How many s, p, d and f electrons does Ta³²⁺ have?

Ta³²⁺ (niobium-like tantalum) has 41 electrons and a fixed nucleus, with H = Σᵢ(−½∇ᵢ² − 73/rᵢ) + W (continuum, nonrelativistic, atomic units), where W sums 1/rᵢⱼ over 820 pairs. Let n count the electrons with orbital angular momentum l. Bound ⟨n⟩ in an exact ground state, of energy E.

Bounds are rounded outwards (lower ones down, upper ones up). The gap and percentages come from the printed numbers.

The Hartree–Fock determinant [Kr] 4d⁵ ⁶S gives E ≤ −14254. So for any number t, a lower bound L on H + tn gives, in the ground state, t⟨n⟩ ≥ L − E ≥ L + 14254. Smearing the 41 electrons to Gaussians of width s lowers their repulsion, and their difference from a screening charge (charges q shaped like exp(−r²/a²)) has a positive Coulomb energy. Dropping that square gives Onsager's inequality W ≥ Σᵢu(rᵢ) − D, with u(r) = maxₛ[Σq erf(r/√(a² + s²))/r − 1/(√(2π)s)] and D = ΣΣqq′/√(π(a² + a′²)). That leaves independent electrons, whose lowest levels we add up. At t = 0, (q, a) = (1.6, 0.02), (5.9, 0.056), (16.9, 0.15), (16.6, 0.38) gives D ≤ 3572.75 (the unrounded sum of self-energies near 51.1, 248, 760, 289 and cross terms near 179, 202, 78.8, 703, 288, 775). At a few radii, with one term for each Gaussian and the smeared electron's self-energy last, adding the terms as rounded:

r | best s | u(r) | screened charge 73 − ru
0.01 | 0.014 | 70 + 114 + 126 + 49 − 28 = 331 | 69.7
0.02 | 0.016 | 58 + 110 + 126 + 49 − 25 = 318 | 66.6
0.05 | 0.025 | 31.1 + 88.6 + 121.0 + 48.9 − 16.0 = 273.6 | 59.3
0.1 | 0.040 | 16.0 + 56.6 + 107.8 + 47.9 − 10.0 = 218.3 | 51.2
0.2 | 0.068 | 8.0 + 29.5 + 77.2 + 44.5 − 5.9 = 153.3 | 42.3
0.5 | 0.17 | 3.20 + 11.80 + 33.74 + 30.23 − 2.35 = 76.62 | 34.7
1 | 0.41 | 1.60 + 5.90 + 16.88 + 16.41 − 0.97 = 39.82 | 33.2

Lower bounds on the filled levels of −½∇² − 73/r + u are 1s² −2348.11, 2s² −428.54, 2p⁶ −413.97, 3s² −134.27, 3p⁶ −127.41, 3d¹⁰ −114.40, 4s² −58.59, 4p⁶ −55.58, 4d⁵ −50.08, so E ≥ −10915.18 − 3572.75 ≥ −14488. That gap, 234 or 1.6% of the upper bound's size, gets divided by t, so t can't be small, while a large t distorts the atom.

The term tn shifts every level of one l by t, so t > 0 bounds the count from below and t < 0 from above. Each time the screening is refitted and the levels are refilled. An l that the determinant leaves empty is only lowered. The table has the best t of a round series, and, if that gives information, a smaller and a larger one.

l | t | L | count
s | 150 | −13702 | ≥ 3.6
s | 300 | −13102 | ≥ 3.8
s | 700 | −12123 | ≥ 3.0
s | −20 | −14653 | ≤ 20.0
s | −50 | −15008 | ≤ 15.1
s | −100 | −15933 | ≤ 16.8
p | 50 | −13849 | ≥ 8.1
p | 100 | −13331 | ≥ 9.2
p | 200 | −12731 | ≥ 7.6
p | −50 | −15569 | ≤ 26.3
p | −100 | −16819 | ≤ 25.7
p | −200 | −20210 | ≤ 29.8
d | 30 | −14154 | ≥ 3.3
d | 70 | −13754 | ≥ 7.1
d | 150 | −13670 | ≥ 3.8
d | −50 | −15523 | ≤ 25.4
d | −100 | −16673 | ≤ 24.2
d | −200 | −19689 | ≤ 27.2
f | −30 | −14737 | ≤ 16.1
f | −70 | −15257 | ≤ 14.4
f | −150 | −16999 | ≤ 18.3

With the p levels raised by 100, (q, a) = (1.7, 0.02), (5.7, 0.062), (11.3, 0.13), (22.3, 0.36) gives D ≤ 3301.06 and, per electron, the lower bounds 1s² −2365.37, 2s² −440.23, 2p⁶ −326.69, 3s² −140.35, 3d¹⁰ −121.79, 4s² −60.35, 4d¹⁰ −52.07, 4f⁷ −45.40, so H + tn ≥ −10029.14 − 3301.06 ≥ −13331. Compared with t = 0, the filling has 5 more in 4d and 7 more in 4f, with 6 fewer in 3p and 6 fewer in 4p. Hence the p count is ≥ (−13331 + 14254)/100 ≥ 9.2.

With the d levels raised by 70, (q, a) = (1.7, 0.02), (6.2, 0.058), (17.6, 0.16), (15.4, 0.38) gives D ≤ 3569.77 and, per electron, the lower bounds 1s² −2348.60, 2s² −429.11, 2p⁶ −414.68, 3s² −134.03, 3p⁶ −127.21, 4s² −58.54, 4p⁶ −55.53, 3d¹⁰ −44.32, 4f⁵ −43.06, so H + tn ≥ −10183.58 − 3569.77 ≥ −13754. Compared with t = 0, the filling has 5 more in 4f, with 5 fewer in 4d. Hence the d count is ≥ (−13754 + 14254)/70 ≥ 7.1.

With the f levels lowered by 70, (q, a) = (1.8, 0.02), (6.4, 0.061), (18.6, 0.17), (14.2, 0.37) gives D ≤ 3611.91 and, per electron, the lower bounds 1s² −2349.11, 2s² −428.42, 2p⁶ −414.31, 3s² −132.50, 3p⁶ −125.71, 3d¹⁰ −112.82, 4f¹³ −112.03, so H + tn ≥ −11644.77 − 3611.91 ≥ −15257. Compared with t = 0, the filling has 13 more in 4f, with 2 fewer in 4s, 6 fewer in 4p and 5 fewer in 4d. Hence the f count is ≤ (−15257 + 14254)/(−70) ≤ 14.4.

Taking the best rows, and that each count lies between 0 and 41:

l | determinant | certified
s | 2 + 2 + 2 + 2 | 3.8 to 15.1
p | 6 + 6 + 6 | 9.2 to 25.7
d | 10 + 5 | 7.1 to 24.2
f | 0 | 0.0 to 14.4

The lower bounds account for 20.1 of the 41 electrons, or 49%. The table shows a positive mean count for s, p and d, and leaves that open for f.